Two electrons in an oblate quantum dot

Two electrons in a trap with frequencies 1, 1 and 1.8 have the relative Hamiltonian H = p² + ¼[x² + y² + 3.24z²] + λ/r on ℝ³, in oscillator units, with λ = 2. E₁ ≤ E₂ ≤ … are its singlet levels that are odd in z, with angular momentum 1 about that axis.

Bounds, including ρ, are rounded outwards (lower ones down, upper ones up). Gaps come from the printed numbers.

At λ = 0, the levels 1.8(i + ½) + (j + 1), with i odd and j = 1, 3, …, begin with 4.7 at (1, 1), 6.7 at (1, 3), 8.3 at (3, 1), 8.7 at (1, 5) and 10.3 at (3, 3). The tangent 2/r ≥ 3/2.52 − r²/2.52³ takes 0.24995 off each squared trap frequency, leaving modes 1.7292 and 0.8661. So E₁ ≥ 5.516 from 1.1905 + 1.5 × 1.7292 + 2 × 0.8661 and E₂ ≥ 7.248 from 1.1905 + 1.5 × 1.7292 + 4 × 0.8661.

Trial functions are rᵏ Y(l, m = 1) exp(−0.325r²), with θ the angle from the z axis and |l| ≤ k ≤ D. H sends rᵏ to [l(l + 1) − k(k + 1)]rᵏ⁻² + λrᵏ⁻¹ + (1.3k + 1.95)rᵏ + (−0.1725 + 0.56 cos²θ)rᵏ⁺², and between l = 2, 4 and 6, cos²θ has diagonal 3/7, 37/77, 27/55 and couplings √(8/147) and √(280/4719).

Levels rise with λ, and if Eₙ₊₁ ≥ ρ, a state with mean η < ρ and variance σ² proves Eₙ ≥ η − σ²/(ρ − η). So start from E₅ ≥ 10.3, and raise λ while the Ritz value of E₄ (D = 28) stays under that.
λ | Ritz values just below η | η − σ²/(ρ − η) | from here on
2 | 5.62, 7.49, 9.09 | 9.4189 − (7.2×10⁻¹³)/(10.3 − 9.4189) | E₄ ≥ 9.418

At λ = 2, take ρ = 9.418. On the lowest three Ritz vectors, each negative eigenvalue μ of H − ρ against (H − ρ)² gives one of Lehmann's lower bounds ρ + 1/μ, from E₃ down. E₁'s gap is relative to its Coulomb shift 0.919.
D | functions | E₃ | E₂ | E₁ | σ² for E₁ | gap | time
4 | 4 | [7.23, 9.59] | [5.61, 7.96] | ≤ 5.645 | 0.12 | – | 8 ms
6 | 9 | [7.79, 9.17] | [7.38, 7.56] | [5.6155, 5.6205] | 0.014 | 0.54% | 8 ms
8 | 16 | [8.92, 9.11] | [7.476, 7.500] | [5.61845, 5.61872] | 0.00097 | 0.029% | 10 ms
12 | 36 | [9.0924, 9.0937] | [7.49312, 7.49328] | [5.61862476, 5.61862544] | 2.6×10⁻⁶ | 7.4×10⁻⁵% | 20 ms
16 | 64 | [9.0936516, 9.0936557] | [7.49324903, 7.49324947] | [5.618625278, 5.618625280] | 4.2×10⁻⁹ | 2.2×10⁻⁷% | 30 ms
For E₁ alone, ρ = 7.248 would have served too. E₁'s trial state has weights 0.9021, 0.0923, 0.0053, 0.0002 in l = 2, 4, 6, 8, and under 0.0001 in each other l.